A four-state model of the occupation of π₁₀ in theophylline, bounded by hand

Theophylline, C₇H₈N₄O₂, has the SMILES Cn1c(=O)c2[nH]cnc2n(C)c1=O, whose order numbers its heavy atoms. Its heavy atoms are held planar, with these (x, y, z) in Å and their images under x → −x: C1 (0, 1.34, −2.68), N2 (0, 0.76, −1.33), C3 (0, 1.66, −0.23), O4 (0, 2.88, −0.36), C5 (0, 0.94, 1.01), N6 (0, 1.38, 2.32), C7 (0, 0.27, 3.10), N8 (0, −0.86, 2.40), C9 (0, −0.44, 1.10), N10 (0, −1.24, −0.02), C11 (0, −2.69, 0.11), C12 (0, −0.65, −1.28), O13 (0, −1.31, −2.31), H on C1 (0, 2.42, −2.57), H on C1 (0.89, 1.01, −3.23), H on C11 (0, −3.11, −0.90), H on C11 (−0.89, −3.02, 0.66). The other hydrogens lie on the outer bisectors, with N–H = 1.01 Å and C–H = 1.09 Å. π means odd in x. Take the Coulomb Hamiltonian Ĥ of 16 of its 18 valence π electrons (78 electrons in all are frozen) in 10 orbitals: π₂² π₃² π₄² π₅² π₆² π₇² π₈² π₉² of Hartree–Fock (RHF) in 6-31G, and the lowest 2 of the 6 virtual π combinations closest to the STO-3G space. A is the occupation of π₁₀, the number of electrons in that orbital.

Keep only the RHF determinant Φ and the normalized parts π₉² → π₁₀² of ĤΦ, π₈ π₉ → π₁₀ π₁₁ of ĤΦ and π₄² → π₁₀² of ĤΦ. In that order, rounding defines a finite model. With rows separated by semicolons, the energy above Φ's, in 0.01 Eh, is
H = [0, 5, 3, 5; 5, 61, 2, 2; 3, 2, 70, 0; 5, 2, 0, 110],
and A = 0.1B, with
B = [0, 0, 0, 0; 0, 20, 0, 0; 0, 0, 10, 0; 0, 0, 0, 20].
Enclose ⟨B⟩ in the lowest eigenvector ψ of H, whose eigenvalue is E₀. Bounds are rounded outwards.

The bounds on s² and 2sΔ, and the second proof's energy U, are rounded up before they are used. Widths and the percentage come from the printed numbers.

Without its first row and column, H has Gershgorin discs that start at 61 − 2 − 2 = 57, 70 − 2 = 68 and 110 − 2 = 108. By interlacing, its second eigenvalue is at least β = 57. The discs of B give 0 ≤ B ≤ 20. A trial vector with mean energy U and variance σ² is within an angle of ψ whose sine s obeys s² ≤ σ²/(σ² + (β − U)²). If B has mean b and variance Δ² in it, splitting ψ along and across it gives b − 2sΔ − s²(b − 0) ≤ ⟨B⟩ ≤ b + 2sΔ + s²(20 − b).

Φ itself has U = b = 0, σ² = 5² + 3² + 5² = 59 and Δ² = 0. So s² ≤ 59/(59 + 57²) ≈ 0.0179, 2sΔ ≤ 0, and ⟨B⟩ lies in [0.00, 0.36].

First-order perturbation theory gives (1, −5/61, −3/70, −5/110), and 20 times that rounds to v = (20, −2, −1, −1). Then v·v = 406, Hv = (−18, −26, −14, −14) and Bv = (0, −40, −10, −20), so U = −280/406 ≈ −0.68966, σ² = 1392/406 − U² ≈ 2.9529, b = 110/406 ≈ 0.271 and Δ² = 2100/406 − b² ≈ 5.099. So s² ≤ 2.9529/(2.9529 + 57.69²) ≈ 0.000887, 2sΔ ≤ 0.135, and ⟨B⟩ lies in [0.13, 0.43].

Correcting each entry but the first by its residual over H_ii − U gives (20, −2 + 27.4/61.7, −1 + 14.7/70.7, −1 + 14.7/110.7), and 5 times that rounds to v = (100, −8, −4, −4). Then v·v = 10096, Hv = (−72, −4, 4, 44) and Bv = (0, −160, −40, −80), so U = −7360/10096 ≈ −0.729002, σ² = 7152/10096 − U² ≈ 0.17696, b = 1760/10096 ≈ 0.174 and Δ² = 33600/10096 − b² ≈ 3.298. So s² ≤ 0.17696/(0.17696 + 57.729²) ≈ 5.31×10⁻⁵, 2sΔ ≤ 0.0265, and ⟨B⟩ lies in [0.147, 0.202].

A second proof needs no gap. If H + λB − L is positive, its mean in ψ gives λ⟨B⟩ ≥ L − E₀ ≥ L − U, with U = −0.729 from the last v. Each L is just under the lowest eigenvalue of H + λB, found numerically, at the best of 12 round λ of each sign. For λ = 0.2 and L = −0.6975 that matrix is [0.6975, 5, 3, 5; 5, 65.6975, 2, 2; 3, 2, 72.6975, 0; 5, 2, 0, 114.6975]. Eliminating from the last row up, exactly but shown rounded, leaves [0.47954, 4.91281, 3; 4.91281, 65.66263, 2; 3, 2, 72.6975], then [0.35573, 4.83028; 4.83028, 65.6076], and finally 0.35573 − 4.83028²/65.6076 ≈ 0.0001. All pivots are positive, so ⟨B⟩ ≥ (−0.6975 + 0.729)/0.2 = 0.1575.

For λ = −0.2 and L = −0.7678 that matrix is [0.7678, 5, 3, 5; 5, 57.7678, 2, 2; 3, 2, 68.7678, 0; 5, 2, 0, 106.7678]. Eliminating from the last row up, exactly but shown rounded, leaves [0.53365, 4.90634, 3; 4.90634, 57.73034, 2; 3, 2, 68.7678], then [0.40277, 4.81909; 4.81909, 57.67217], and finally 0.40277 − 4.81909²/57.67217 ≈ 9×10⁻⁵. All pivots are positive, so ⟨B⟩ ≤ (−0.7678 + 0.729)/(−0.2) = 0.194.

The second proof's interval is 1.5 times narrower than the first proof's best. Together they put ⟨B⟩ in [0.1575, 0.194], and this model's ⟨A⟩ in [0.01575, 0.0194]. Diagonalization (uncertified) gives E₀ = −0.7307, a second eigenvalue of 60.8 against β = 57, and ⟨B⟩ = 0.175, of whose size the width is 21%. With all ¹A′ states of these orbitals, ⟨A⟩ would be 0.03; the bounds cover neither the truncation nor the rounding.